Blume–Capel model on the spinel cation lattice, with J₁, J₂, J₃ and D

The infinite spinel cation lattice has sites (1,1,−3), (3,−1,−1) of type A and (0,0,0), (2,2,0), (2,0,2), (0,2,2) of type B, repeated with periods (4,4,0), (4,0,4) and (0,4,4), with metric R² = x² + y² + z². Each site has a spin S = 0 or ±1, and H = Σ J SᵢSⱼ + Σ D Sᵢ², counting each pair once, with couplings labelled by symmetry class.

class | R² | example | pairs per site
1 | 8 | (0,0,0) to (2,2,0), B–B | 2
2 | 11 | (−3,1,1) to (0,0,0), A–B | 4
3 | 12 | (−1,3,−1) to (−3,1,1), A–A | 2/3

Bound the ground-state energy per site, E₀, for (J₁, J₂, J₃, D) = (6, 5, −3, 3), (6, 1, 2, −1), (5, −4, 4, 3) and (8, 8, −5, 22).

With spatial averages Q = ⟨S²⟩ and C = ⟨SᵢSⱼ⟩, the energy per site is E = 2J₁C₁ + 4J₂C₂ + (2/3)J₃C₃ + (1/3)DQ_A + (2/3)DQ_B. An inequality that holds in every state of a small cluster can be averaged over all the cluster's symmetry images. That makes it a linear constraint on these moments in any configuration, periodic or not. Below, a, b, c, … are the values on a cluster's sites, in order, and brackets give the classes of their pairs. Each step adds a constraint that the last optimum violates, and minimizes E again. The steps were picked from a wider search, with the final certificate known.

For (6, 5, −3, 3), E = Q_A + 2Q_B + 12C₁ + 20C₂ − 2C₃. Term by term, E ≥ −34 at the moments (Q_A, Q_B, C₁, C₂, C₃) = (0, 0, −1, −1, 1).
On the pair a (−1,3,−1), b (−3,1,1) [types AA; in class 3], the integer N = b−a has ⟨N⟩ = 0 and ⟨N²⟩ = 2Q_A − 2C₃, so N(N−1) ≥ 0 gives L₁ = Q_A − C₃ ≥ 0. It was −1 at the last optimum; now linear programming gives E ≥ −33 at (1, 0, −1, −1, 1).
On (0,0,0), (2,2,0) [types BB; in class 1], a² + b² + 2ab ≥ 0 in all 3² states, so L₂ = Q_B + C₁ ≥ 0. It was −1; now E ≥ −31 at (1, 1, −1, −1, 1).
On the triangle a (0,0,0), b (−3,1,1), c (0,2,2) [types BAB; ac in class 1; ab, bc in 2], ab + ac + bc ≥ −1 in all 3³ states, so L₃ = 1 + C₁ + 2C₂ ≥ 0. It was −2; now E ≥ −11 at (1, 0, 0, −1/2, 1).
On the sites of L₃, a² + c² + ab + 2ac + bc ≥ 0 in all 3³ states, so L₄ = Q_B + C₁ + C₂ ≥ 0. It was −1/2, but (1, 1, −1, 0, 1) still reaches −11.
On (0,0,0), (2,2,0), (2,0,2) [types BBB; all pairs in class 1], a² + b² + c² + 2ab + 2ac + 2bc ≥ 0 in all 3³ states, so L₅ = Q_B + 2C₁ ≥ 0. It was −1; now E ≥ −31/3 at (1, 2/3, −1/3, −1/3, 1).
On the tetrahedron a (3,−1,−1), b (0,0,0), c (2,2,0), d (2,0,2) [types ABBB], add these lines, whose means follow the arrows:
  2a² → 2Q_A
  b² + c² + d² → 3Q_B
  2(bc + bd + cd) → 6C₁
  3(ab + ac + ad) → 9C₂
Over 3⁴ states the least sum is 0, so L₆ = 2Q_A + 3Q_B + 6C₁ + 9C₂ ≥ 0. It was −1; now E ≥ −29/3 at (1, 1, −1/3, −1/3, 1).
On a (−1,3,−1), b (0,0,0), c (2,2,0), d (−3,1,1), e (2,0,2), f (0,2,2) [types ABBABB], add:
  2a² → 2Q_A
  2(b² + f²) → 4Q_B
  4bf + 2(bc + be + cf + ef) + ce → 13C₁
  6ac + 4(ab + af) + 2(bd + df) → 18C₂
  −4ad → −4C₃
  3de − 3cd → 0, in a further class 5, with R² = 27
Over 3⁶ states the least sum is −7, so L₇ = 7 + 2Q_A + 4Q_B + 13C₁ + 18C₂ − 4C₃ ≥ 0. It was −4/3; now E ≥ −9 at (9/11, 1, −1/11, −5/11, 9/11).
The certificate is E + 9 = (11/2)L₃ + (1/2)L₇, in which no term is negative. From above, a search of periodic cells suggests S = −1 where x + y − z ≡ 3, 4, 5 mod 8; otherwise S = +1 (6-site cell). Per cell SᵢSⱼ sums to 0 over 12, −12 over 24 and 4 over 4 pairs, and the moments are (1, 1, 0, −1/2, 1), so E₀ = −9.
Relative to the ordering energy (a uniformly random configuration’s energy minus this one’s), 2 + 9 = 11, the gap went 227%, 218%, 200%, 18%, 18%, 12%, 6.1%, 0, and dropping one constraint reopens it to 17% (L₃) or 6.1% (L₇).

For (6, 1, 2, −1), E = −(1/3)Q_A − (2/3)Q_B + 12C₁ + 4C₂ + (4/3)C₃. With L₁ to L₇, E ≥ −83/9 at (1, 1, −1/2, −2/9, −1).
On the sites of L₅, ab + ac + bc ≥ −1 in all 3³ states, so L₈ = 1 + 3C₁ ≥ 0. It was −1/2; now E ≥ −23/3 at (1, 1, −1/3, −1/3, −1).
On (−1,3,−1), (0,0,0), (−3,1,1) [types ABA; ab, bc in 2; ac in 3], ab + ac + bc ≥ −1 in all 3³ states, so L₉ = 1 + 2C₂ + C₃ ≥ 0. It was −2/3; now E ≥ −61/9 at (1, 1, −1/3, −1/3, −1/3).
On the sites of L₇, add:
  2(bc + bf + cf) + be + ce + ef → 9C₁
  2(ab + ac + af) + bd + df → 8C₂
  2ad → 2C₃
  cd − de → 0, in class 5
Over 3⁶ states the least sum is −5, so L₁₀ = 5 + 9C₁ + 8C₂ + 2C₃ ≥ 0. It was −4/3; now E ≥ −19/3 at (1, 1, −1/3, 0, −1).
The certificate is E + 19/3 = (5/2)L₈ + (1/2)L₁₀ + (1/3)(1 − Q_A) + (2/3)(1 − Q_B) + (1/3)(1 + C₃). Take S = −1 where x ≡ 0, 1 mod 4; otherwise S = +1 (6-site cell). Per cell SᵢSⱼ sums to −4 over 12, 0 over 24 and −4 over 4 pairs, which matches the optimum, so E₀ = −19/3.
Relative to the ordering energy, −2/3 + 19/3 = 17/3, the gap went 51%, 24%, 7.8%, 0, and dropping one constraint reopens it to 22% (L₈) or 7.8% (L₁₀). For general couplings the multipliers are (4J₁ − 9J₂)/6 on L₈, J₂/2 on L₁₀, −D/3 on (1 − Q_A), −2D/3 on (1 − Q_B) and (2J₃ − 3J₂)/3 on (1 + C₃). Varying D alone, the proof holds for D ≤ 0.

For (5, −4, 4, 3), E = Q_A + 2Q_B + 10C₁ − 16C₂ + (8/3)C₃. With L₁ to L₁₀, E ≥ −62/3 at (0, 2/3, −1/3, 1, −1).
On (0,0,0), (−3,1,1) [types BA; in class 2], a² − ab ≥ 0 in all 3² states, so L₁₁ = Q_B − C₂ ≥ 0. It was −1/3; now E ≥ −20 at (0, 1, −1/3, 1, −1).
On the sites of L₁₁, b² − ab ≥ 0 in all 3² states, so L₁₂ = Q_A − C₂ ≥ 0. It was −1; now E ≥ −19 at (1, 1, −1/3, 1, −1).
On the tetrahedron a (3,−1,−1), b (0,0,0), c (2,2,0), d (2,0,2) [types ABBB; bc, bd, cd in 1; ab, ac, ad in 2], 2a² − 2ab − 2ac − 2ad + bc + bd + cd ≥ −1 in all 3⁴ states, so L₁₃ = 1 + 2Q_A + 3C₁ − 6C₂ ≥ 0. It was −4; now E ≥ −139/15 at (1, 2/5, −1/5, 2/5, −1).
On the sites of L₇, add:
  2a² → 2Q_A
  2(b² + c² + f²) → 6Q_B
  4(bc + bf + cf) + be + ce + ef → 15C₁
  −(bd + df) − 4(ab + ac + af) → −14C₂
  2ad → 2C₃
  de − cd → 0, in class 5
Over 3⁶ states the least sum is −1, so L₁₄ = 1 + 2Q_A + 6Q_B + 15C₁ − 14C₂ + 2C₃ ≥ 0. It was −26/5; now E ≥ −259/33 at (1, 7/11, 3/11, 7/11, −1).
On a (−2,−2,0), b (0,0,0), c (1,−3,1), d (−3,1,1), e (2,0,2), f (0,2,2), g (−1,−1,3) [types BBAABBA], add:
  ab + be + bf + ef → 4C₁
  −(ac + ad + ag + bc + bd + bg + ce + df + eg + fg) → −10C₂
  cg + dg → 2C₃
Over 3⁷ states the least sum is −4, so L₁₅ = 2 + 2C₁ − 5C₂ + C₃ ≥ 0. It was −18/11; now E ≥ −43/9 at (1, 1, −1/3, 1/3, 1/3).
The certificate is E + 43/9 = (16/81)L₁₃ + (10/27)L₁₄ + (52/27)L₁₅ + (11/81)(1 − Q_A) + (2/9)(1 − Q_B). Take S = −1 at (0,2,−6), (3,3,−5), (1,1,−3), (0,−2,−2), (4,2,−2), (2,4,−2), (3,−1,−1), (3,7,−1), (2,−6,0), (6,−2,0), (−8,0,0), (0,0,0), (−6,2,0), (10,2,0), (−2,6,0), (6,6,0), (0,8,0), (1,−3,1), (1,13,1), (2,0,2), (3,−5,3), (−1,−1,3), (3,3,3), (0,4,4), (−2,0,6), (2,0,10), (0,2,10); otherwise S = +1, with periods (4,4,8), (−4,8,4), (8,8,−8) (54-site cell). Per cell SᵢSⱼ sums to −36 over 108, 48 over 216 and 0 over 36 pairs, and the moments are (1, 1, −1/3, 2/9, 0), so −43/9 ≤ E₀ ≤ −35/9. The gap, (16/81)·(2/3) + (10/27)·(8/9) + (52/27)·(2/9) = 8/9, comes from L₁₃ = 2/3, L₁₄ = 8/9 and L₁₅ = 2/9. The search did not close it.
Relative to the ordering energy, 2 + 35/9 = 53/9, the gap went 285%, 274%, 257%, 91%, 67%, 15%, and dropping one constraint widens it to 18% (L₁₃), 31% (L₁₄) or 67% (L₁₅). The simpler choice of S = +1 at (2,0,−6), (1,1,−3), (0,−2,−2), (3,−1,−1), (−1,3,−1), (6,−2,0), (0,0,0), (2,2,0), (1,5,1), (4,−2,2), (0,4,4), (−2,0,6); otherwise S = −1, with periods (0,8,0), (8,4,4), (−4,4,8) (30-site cell) has moments (1, 1, −1/5, 1/3, 1/5), so the certificate's nonzero terms are L₁₃ = 2/5, L₁₄ = 26/15 and L₁₅ = 2/15, and it lies (16/81)·(2/5) + (10/27)·(26/15) + (52/27)·(2/15) = 44/45 above the lower bound.

For (8, 8, −5, 22), E = (22/3)Q_A + (44/3)Q_B + 16C₁ + 32C₂ − (10/3)C₃. With L₁ to L₁₅, E ≥ −76/9 at (1, 0, 1, −8/9, 1).
On the sites of L₁₁, a² + ab ≥ 0 in all 3² states, so L₁₆ = Q_B + C₂ ≥ 0. It was −8/9; now E ≥ −20/9 at (1, 2/3, 1/3, −2/3, 1).
On a cluster of 6 sites, optimized weights (not listed), checked on all 3⁶ states, give L₁₇ = 1 + 12Q_A + 14Q_B + 12C₁ + 30C₂ − 7C₃ ≥ 0. It was −2/3; now E ≥ −2 at (1, 1/2, 1/6, −1/2, 1).
The certificate is E + 2 = 2L₆ + 4L₁₆ + (1/3)L₁₇ + (2/3)(1 − Q_A) + (1 − C₃). Take S = −1 where z ≡ 2 mod 4; S = +1 for 1, 3; otherwise S = 0 (6-site cell). Per cell SᵢSⱼ sums to 2 over 12, −12 over 24 and 4 over 4 pairs, which matches the optimum, so E₀ = −2.
Relative to the ordering energy, 44/3 + 2 = 50/3, the gap went 39%, 1.3%, 0, and dropping one constraint reopens it to 14% (L₆), 9.6% (L₁₆) or 1.3% (L₁₇). As C₁ = 1/6 + (2/3)L₆ + (3/2)L₁₆ − (1/4)L₁₇ − (5/3)(1 − Q_A) + (7/4)(1 − C₃), any configuration within ε of E₀ has 1/6 − (5/2)ε ≤ C₁ ≤ 1/6 + (7/4)ε.

The searches whose results were kept took 2 s.